Bounds on the spin states of a triangle of two-orbital ions with nine electrons

The cluster has six orbitals and nine electrons, with model parameters in eV:
- ions A, B and C: orbitals a and b at ε = 0, with a raised by 1; U = 5, J = 0.8
Each atom has Σ εᵢnᵢ + U Σ nᵢ↑nᵢ↓, plus Kanamori's (U − 5J/2)nᵢnⱼ − 2J Sᵢ·Sⱼ + J(c†ᵢ↑c†ᵢ↓cⱼ↓cⱼ↑ + h.c.) for each pair of its orbitals. The hopping −t Σσ (c†ᵢσ cⱼσ + h.c.) has t = 1 for A(a)–B(a), B(a)–C(a) and A(a)–C(a); t = 0.5 for A(b)–B(b), B(b)–C(b) and A(b)–C(b).

E(S) is this finite model's lowest energy with total spin S, measured from 36 eV, the rounded minimum without hopping. Which spin is lowest, and how much of the Hilbert space does a proof need?

Bounds are rounded outwards (lower ones down, upper ones up, after a tiny safety margin that can shift even round values). Unless stated otherwise, differences and percentages come from the printed numbers.

Write n(s) for an atom with n electrons and spin s. The atomic multiplets used below are
- A, B and C: 1(1/2) at 1; 2(1) at 3.6; 2(0) at 4.719, 5.2 and 7.281; 3(1/2) at 12 and 13; 4(0) at 24

Sort the states of spin S into classes by the multiplet on each atom, merging classes that differ by a symmetry of the bond pattern. If a state's parts have lengths xₖ, then ⟨H⟩ ≥ Σ fₖxₖ² − 2Σ τₖₗxₖxₗ, where fₖ is class k's atomic energy and τₖₗ, for l < k, is the norm of the hopping between two classes. So this comparison matrix's lowest eigenvalue bounds E(S) from below. H also conserves the parity of the electron count in each of {A(a), B(a), C(a)} and {A(b), B(b), C(b)}, so each parity sector can have its own matrix, and E(S) is at least the least of their bounds. Numerically a lowest state lies in (odd, even) for S = 1/2 and (even, odd) for S = 3/2. There the matrix has seven classes for S = 1/2 and three classes for S = 3/2. Hopping within a class lowers f by the amount shown.

class | A B C | f | τ to earlier rows, S = 1/2 | τ to earlier rows, S = 3/2 | x² at the bound, S = 1/2 | true weight
1 | 3(1/2) 3(1/2) 3(1/2) | 0 | – | no such state | 0.697 | 0.821
2 | 3(1/2) 3(1/2) 3(1/2) | 1 | no such state | – | – | –
3 | 3(1/2) 3(1/2) 3(1/2) | 2 | – | no such state | 0.039 | 0.0003
4 | 3(1/2) 3(1/2) 3(1/2) | 3 | no such state | – | – | –
5 | 4(0) 3(1/2) 2(1) | 3.6 | no such state | 1.87 to 2, 1.32 within | – | –
6 | 4(0) 3(1/2) 2(1) | 4.6 | 1.84 to 3, 1.00 within | no such state | 0.017 | 0.00004
7 | 4(0) 3(1/2) 2(0) | 4.719 | 2.31 to 1, 0.331 to 3, 0.203 to 6, 1.64 within | no such state | 0.216 | 0.171
8 | 4(0) 3(1/2) 2(0) | 6.2 | 1.69 to 3, 0.866 to 6, 0.117 to 7, 0.866 within | no such state | 0.007 | <10⁻⁵
9 | 4(0) 3(1/2) 2(0) | 7.281 | 0.811 to 1, 0.944 to 3, 0.578 to 6, 0.312 to 7, 0.334 to 8, 1.06 within | no such state | 0.023 | 0.008
10 | 4(0) 4(0) 1(1/2) | 13 | 0.866 to 6, 0.468 to 7, 0.500 to 8, 1.33 to 9 | no such state | 0.001 | <10⁻⁵

With their entries unrounded, the matrices' lowest eigenvalues are at least −1.434 and −0.339. Next, keep all states below a cut in f. Alone they give an upper bound. Keeping their coupling to the rest, whose own block is replaced by floors from its comparison matrix, gives a lower bound. For S = 1/2 the cuts keep 2, 14, 46 and 64 of 70 states. The last row is a verified diagonalization, and the others took 0.1 s in all.

method | E(1/2) | E(3/2)
classes by charge alone | ≥ −2.281 | ≥ −1.052
classes by multiplet | ≥ −1.843 | ≥ −0.339
classes by multiplet and parity | ≥ −1.843 | ≥ −0.339
cut at 1 eV | [−1.843, 0.001] | [−0.339, 0.001]
cut at 3 eV | [−1.843, 0.001] | [−0.339, 0.001]
cut at 6 eV | [−1.102, −1.030] | [−0.231, −0.230]
cut at 10 eV | [−1.092, −1.091] | [−0.231, −0.230]
all states | [−1.0916, −1.0915] | [−0.2308, −0.2307]

For S = 1/2 the multiplet bound in the sector shown misses the last row's upper end by 0.3425 eV, or 31% of |E(1/2)|, which measures the gain from hopping. Making the true state's couplings between classes all negative accounts for 7% of the unrounded slack; that part is interference around loops of classes. The ground state is a doublet, and the quartet is 860.7 to 860.9 meV higher. Given its upper bound, the rows down to classes by charge alone already exclude the other spin shown.

With every hopping scaled, the bound by multiplet and parity and a numerical eigenvector give these brackets.

factor | E(1/2) | E(3/2) | width/|E(1/2)|
0.25 | [−0.0827, −0.0758] | [−0.00001, 0.00001] | 9.1%
0.5 | [−0.349, −0.296] | [−0.00001, 0.00001] | 18%
1.5 | [−4.222, −2.194] | [−1.516, −1.324] | 92%
2 | [−6.726, −3.458] | [−2.765, −2.494] | 95%